A Delsarte–Yudin test of a regular simplex with 19 vertices with all antipodes as a ground state of exp(−r²) on S¹⁷

N = 38 classical particles lie on the unit sphere in ℝ¹⁸, and r is the chord between two. The energy E sums exp(−r²) over all 703 pairs, and E₀ is its minimum. The candidate is the vectors in ℝ¹⁹ with 1 entry 18 and 18 entries −1, normalized, in the hyperplane of zero sum, together with their negatives.

Bounds are rounded outwards (lower ones down, upper ones up). Unlike other decimals, differences from a bound (also as percentages) use its printed value.

Each has squared length 342. Moving j of the positive entries, in C(1, j) C(18, j) ways, lowers the dot product by 361j, so the inner product of the unit vectors is 1 − (19/18)j. The negatives repeat each count with the opposite sign.

With t = x·y = 1 − r²/2, a pair has f(t) = exp(2t − 2). The zonal polynomials of S¹⁷ are P₁ = t, P₂ = (18t² − 1)/17, P₃ = (20t³ − 3t)/17, P₄ = (440t⁴ − 120t² + 3)/323, … Decimals are calculated from unrounded values, and then rounded.
t | partners n | f | P₂ | P₃ | P₄
−1 | 1 | 0.01831564 | 1 | −1 | 1
−1/18 | 18 | 0.1211033 | −1/18 | 7/729 | 107/13122
1/18 | 18 | 0.1512398 | −1/18 | −7/729 | 107/13122
So E/N = ½ Σ n f = 2.460246. The candidate's structure factors S_k = 1 + Σ n P_k are S₁ = 0, S₂ = 0, S₃ = 0, S₄ = 1672/729, so it's a 3-design. Any configuration's S_k are sums of squares, and for h = Σ c_k P_k,
2E/N = 38c₀ − h(1) + Σ n (f − h) + Σ_(k≥1) c_k S_k.
A bound needs h ≤ f and c₁, c₂, … ≥ 0.

Interpolating f at its own −1, −1/18, −1/18, 1/18, 1/18 gives Newton coefficients 0.01831564, 0.108834, 0.1412181, 0.1136582, 0.06348479, and h = 0.1509105 + 0.2977707 P₁ + 0.2721417 P₂ + 0.1535694 P₃ + 0.0466036 P₄. It proves E₀/N ≥ 2.40680, and misses the candidate by (c₄S₄)/2 ≈ 0.0534.

In an ideal 3-design, the 37 partners would have Σt = −1, Σt² = 10/9, Σt³ = −1. Gauss quadrature puts them at the roots of 171t² + 153t − 1, that is at −0.9012, 0.0065, with weights 1.37, 35.63. Let h touch f nearby. The divided differences of f at −6/7, −6/7, 0, 0 are
order 0: 0.02437284, 0.02437284, 0.1353353, 0.1353353
order 1: 0.04874569, 0.1294562, 0.2706706
order 2: 0.09416224, 0.1647501
order 3: 0.08235253
Newton's products expand as
t + 6/7 = 6/7 + P₁
(t + 6/7)² = 697/882 + (12/7) P₁ + (17/18) P₂
(t + 6/7)²t = 2/21 + (867/980) P₁ + (34/21) P₂ + (17/20) P₃
So h = 0.1484096 + 0.2830234 P₁ + 0.2222637 P₂ + 0.06999965 P₃. The slack f − h = (t + 6/7)²t² f⁽⁴⁾(ξ)/24 is nonnegative, like every derivative of f. Hence E₀/N ≥ (38c₀ − h(1))/2 ≈ (38 × 0.1484096 − 0.7236964)/2, and
2.45793 ≤ E₀/N ≤ 2.46025.

These bounds differ by 0.00232, which is 0.69% of the 0.336 saved over random positions. Of the slack, 14.4% comes from t = −1, 36.2% from t = −1/18 and 49.4% from t = 1/18. The best of 100 numerical descents has the candidate's energy, to 0.01% of the gap, so its optimality is left open here.

Lower degrees give 2.371 (degree 1, contacts at −0.027) and 2.4537 (degree 2, contacts at −1, 0.003).